A lower bound on the ³S° energy of Nb³⁵⁺, starting from three moments of the distance between electrons

In Nb³⁵⁺, N = 6 electrons move around a fixed nucleus of charge Z = 41. In atomic units their nonrelativistic Hamiltonian is H = Σ h_i + Σ 1/r_ij, with h = −½∇² − Z/r and the second sum over the 15 pairs. We bound E, the lowest energy with total spin S = 1, orbital angular momentum L = 0 and odd parity, in the continuum and not just in a basis set. H conserves those and the z components of S and L, so we fix them all. States and levels of H always mean those of this sector. Working is shown rounded, but the final bounds have been verified in interval arithmetic from the exact integrals. Bounds on E are rounded outwards, and the windows between them come from the printed numbers. Some other working uses unrounded values, so its last digits may not match, and a number printed as zero may only be small.

Shells and pairs
The levels of h are −Z²/2n², which is −840.5 for the K shell (1s) and −210.125 for the L shell (2s and 2p). Call everything orthogonal to them external, or X. There h ≥ −Z²/18 = −93.4. The lowest occupation of the shells is K²L⁴, with a one-electron energy of −(3/2)Z² = −2521.5. Its only ³S° term comes from the configuration 1s² 2s 2p³.

The mean of any function of r₁₂ in a pair state is a combination of the direct and exchange radial integrals F^k and G^k of its k-th Legendre component. For Z = 1 these are:
integral | r₁₂ | 1/r₁₂ | 1/r₁₂²
F⁰(1s,1s) | 35/16 | 5/8 | 2/3
F⁰(1s,2s) | 1007/162 | 17/81 | 0.09007
G⁰(1s,2s) | −896/19683 | 16/729 | 512/10935
F⁰(1s,2p) | 2549/486 | 59/243 | 0.08833
G¹(1s,2p) | −896/2187 | 112/2187 | 256/3645
F⁰(2s,2s) | 2167/256 | 77/512 | 4/105
F⁰(2s,2p) | 2001/256 | 83/512 | 17/420
G¹(2s,2p) | −837/256 | 45/512 | 3/56
F⁰(2p,2p) | 1815/256 | 93/512 | 11/210
F²(2p,2p) | −165/256 | 45/512 | 2/21

They scale as 1/Z, Z and Z². Here are the pair states at Z = 41, with the mean number of pairs that the ³S° term has in each.
pair | number | integrals | ⟨r₁₂⟩ | ⟨1/r₁₂⟩ | ⟨1/r₁₂²⟩
1s² ¹S | 1 | F⁰ | 0.05335 | 25.62 | 1121
1s2s ¹S | 1/2 | F⁰ + G⁰ | 0.1505 | 9.505 | 230.1
1s2s ³S | 3/2 | F⁰ − G⁰ | 0.1527 | 7.705 | 72.70
1s2p ¹P° | 3/2 | F⁰ + (1/3)G¹ | 0.1246 | 10.65 | 187.8
1s2p ³P° | 9/2 | F⁰ − (1/3)G¹ | 0.1313 | 9.255 | 109.1
2s² ¹S | 0 | F⁰ | 0.2065 | 6.166 | 64.04
2s2p ¹P° | 2 | F⁰ + (1/3)G¹ | 0.1641 | 7.848 | 98.06
2s2p ³P° | 1 | F⁰ − (1/3)G¹ | 0.2172 | 5.445 | 38.02
2p² ¹S | 0 | F⁰ + (2/5)F² | 0.1666 | 8.889 | 152.1
2p² ³P | 3 | F⁰ − (1/5)F² | 0.1761 | 6.727 | 56.03
2p² ¹D | 0 | F⁰ + (1/25)F² | 0.1723 | 7.591 | 94.46
The pairs 2s² ¹S and 2p² ¹S have the same symmetry. The element between them, −G¹(2s,2p)/√3, is 0.04604 for r₁₂ and −2.080 for 1/r₁₂.

The upper bound
Summed over the pairs, the repulsion is 25.62 + (1/2)·9.505 + (3/2)·7.705 + (3/2)·10.65 + (9/2)·9.255 + 2·7.848 + 5.445 + 3·6.727 = 140.9, so the hydrogenic state has the energy −2380.6. With Z − q in place of Z in its orbitals, it has −(3/2)(Z² − q²) + 3.436(Z − q). That is least at q = 1.15, and gives E ≤ −2382.5. Hydrogenic orbitals with the separate charges 40.6 for 1s, 39.3 for 2s and 38.5 for 2p, made orthogonal in order of n, give E ≤ −2383.8.

A first lower bound
Bazley's inequality says that 1/r₁₂ ≥ Π(Π r₁₂ Π)⁻¹Π for any projector Π on pair states. For each pair we may choose Π according to where the other electrons are, since that commutes with everything that acts on the pair. Take Π to project on the KK, KL or LL pair states, whichever makes the number of K electrons 2. The resulting Hamiltonian conserves the occupation of the shells. With two K electrons, each pair within the K and L shells keeps a repulsion of 1/⟨r₁₂⟩. The exception is 2s² ¹S with 2p² ¹S, whose 2 × 2 matrix has to be inverted. That gives them 5.162 and 6.395, with −1.426 between them. All other pairs keep nothing.

In K²L⁴ the repulsion kept is 18.74 + (1/2)·6.644 + (3/2)·6.548 + (3/2)·8.026 + (9/2)·7.619 + 2·6.095 + 4.604 + 3·5.680 = 112.0, which gives an energy of −2409.5. In K²L³X, the K and L electrons must have spin 1/2 or 3/2. Of such terms, 1s² 2s² 2p with 1s² 2p³ ²P° keeps the least repulsion, 18.74 + 6.644 + 3·6.548 + (1/2)·8.026 + (3/2)·7.619 + 5.162 + (1/2)·6.095 + (3/2)·4.604 = 75.6 in 1s² 2s² 2p, likewise 82.7 in 1s² 2p³, and −1.2 between them. The lower eigenvalue of that matrix is 75.4. In the same way, each other occupation that occurs in the sector has a floor under its energy.
occupation | one-electron energy ≥ | lowest term | repulsion kept | floor
K²L³X | −2404.8 | 1s² 2s² 2p with 1s² 2p³ ²P° | 75.4 | −2329.4
K²L²X² | −2288.0 | 1s² 2s² with 1s² 2p² ¹S | 49.9 | −2238.2
KL⁵ | −1891.1 | – | 0 | −1891.1
KL⁴X | −1774.4 | – | 0 | −1774.4
KL³X² | −1657.7 | – | 0 | −1657.7
L⁵X | −1144.0 | – | 0 | −1144.0
L⁴X² | −1027.3 | – | 0 | −1027.3
Of the remaining occupations that symmetry doesn't rule out, K²LX³ has the lowest floor, −2139.4.
Every floor is higher, so E ≥ −2409.5.

Spending the spare energy
The other occupations have energy to spare, and we can trade it for more repulsion in the lowest one. Write V = 1/r₁₂, W = Π(Π r₁₂ Π)⁻¹Π and Q = 1 − Π. Bazley's inequality loses Δ = ΠVΠ − W. For any operator Y, expanding (1 − r₁₂Y)†V(1 − r₁₂Y) ≥ 0 gives V ≥ Y + Y† − Y†r₁₂Y. With Y = (1 − τ)W + τVΠ, that is V ≥ ΠVΠ − (1 − τ)²Δ + τ(QVΠ + ΠVQ). The last term takes the pair out of Π, and we remove it by completing a square with any κ > 0:
V ≥ ΠVΠ − (1 − τ)²Δ − τ²σ²/κ − κQ, where σ² = ΠV²Π − (ΠVΠ)².
The best τ is Δκ/(Δκ + σ²), which recovers τΔ. In return, a pair that is outside Π now attracts with strength κ. We use this only where the other electrons' shells are those of K²L⁴ less a pair in Π, with its own κ and τ for KK, KL and LL pairs, and keep Bazley's inequality elsewhere.

For example, 1s2p ³P° has Δ = 9.255 − 1/0.1313 = 1.64 and σ² = 109.1 − 9.255² = 23.5. For small κ a class of pairs recovers about κΔ²/σ². Q can be divided as well. Let a pair with both electrons external pay κ′ in place of κ. If σ′² is the share of σ² that comes from such states, then σ²/κ becomes (σ² − σ′²)/κ + σ′²/κ′. Finding σ′² takes further exact integrals, beyond the three moments. Summed over the pairs:
pairs | Δ | σ² | σ′² | Δ²/σ²
KK | 6.88 | 464 | 322 | 0.10
KL | 14.5 | 307 | 114 | 0.68
LL | 7.49 | 114 | 64.0 | 0.49

Each other occupation pays for every pair whose removal leaves the same shells as removing a pair from K²L⁴. Its spare energy, the height of its floor above −2409.5, has to cover both that payment and the gain in the bound.
occupation | spare energy | payment
K²L³X | 80.1 | 2κ_KL + 3κ_LL
K²L²X² | 171.3 | κ′_LL
KL⁵ | 518.3 | 5κ_KK + 10κ_KL
KL⁴X | 635.1 | κ_KK + 4κ_KL
KL³X² | 751.8 | κ′_KL
L⁵X | 1265 | 5κ_KK
L⁴X² | 1382 | κ′_KK

The occupation with the least to spare for each payment is K²L³X. A unit of its spare energy buys at first 0.68/2 = 0.34 from KL pairs or 0.49/3 = 0.16 from LL pairs, if κ′ = κ. It pays nothing for KK pairs, so only the other occupations limit κ_KK. We optimize the prices in several forms, to two digits, and note which occupation has the least left over.
form | κ_KK | κ_KL | κ_LL | κ′_KK | κ′_KL | κ′_LL | least left over | gain
all equal | 14 | 14 | 14 | 14 | 14 | 14 | K²L³X | 10.1
only KK pairs | 100 | 0 | 0 | 100 | 0 | 0 | KL⁵ | 4.1
only KK and KL pairs | 33 | 34 | 0 | 33 | 34 | 0 | K²L³X | 11.2
only KK and LL pairs | 100 | 0 | 23 | 100 | 0 | 23 | K²L³X | 8.6
κ′ = κ in each class | 62 | 19 | 9.2 | 62 | 19 | 9.2 | K²L³X | 13.0
all free | 62 | 19 | 8.2 | 1300 | 730 | 150 | K²L³X | 17.5

The proof
KK pairs: σ²/κ is 142/62 + 322/1300 = 2.54, so take τ = 0.73 ≈ 6.88/(6.88 + 2.54). The loss is 0.27²·6.88 + 0.73²·2.54 = 1.85.
KL pairs: σ²/κ is 193/19 + 114/730 = 10.3, so take τ = 0.58 ≈ 14.5/(14.5 + 10.3). The loss is 0.42²·14.5 + 0.58²·10.3 = 6.03.
LL pairs: σ²/κ is 49.7/8.2 + 64.0/150 = 6.48, so take τ = 0.54 ≈ 7.49/(7.49 + 6.48). The loss is 0.46²·7.49 + 0.54²·6.48 = 3.48.
So K²L⁴ keeps a repulsion of 140.9 − 11.4 = 129.5, for an energy of −2392.0. After paying, the lowest other floors are −2329.4 − 2·19 − 3·8.2 = −2392.0 for K²L³X, −1891.1 − 5·62 − 10·19 = −2391.1 for KL⁵ and −2238.2 − 150 = −2388.2 for K²L²X².

Result
−2392.0 ≤ E ≤ −2383.8. The window of 8.2 is 5.8% of the hydrogenic state's repulsion, where Bazley's inequality alone left 25.7.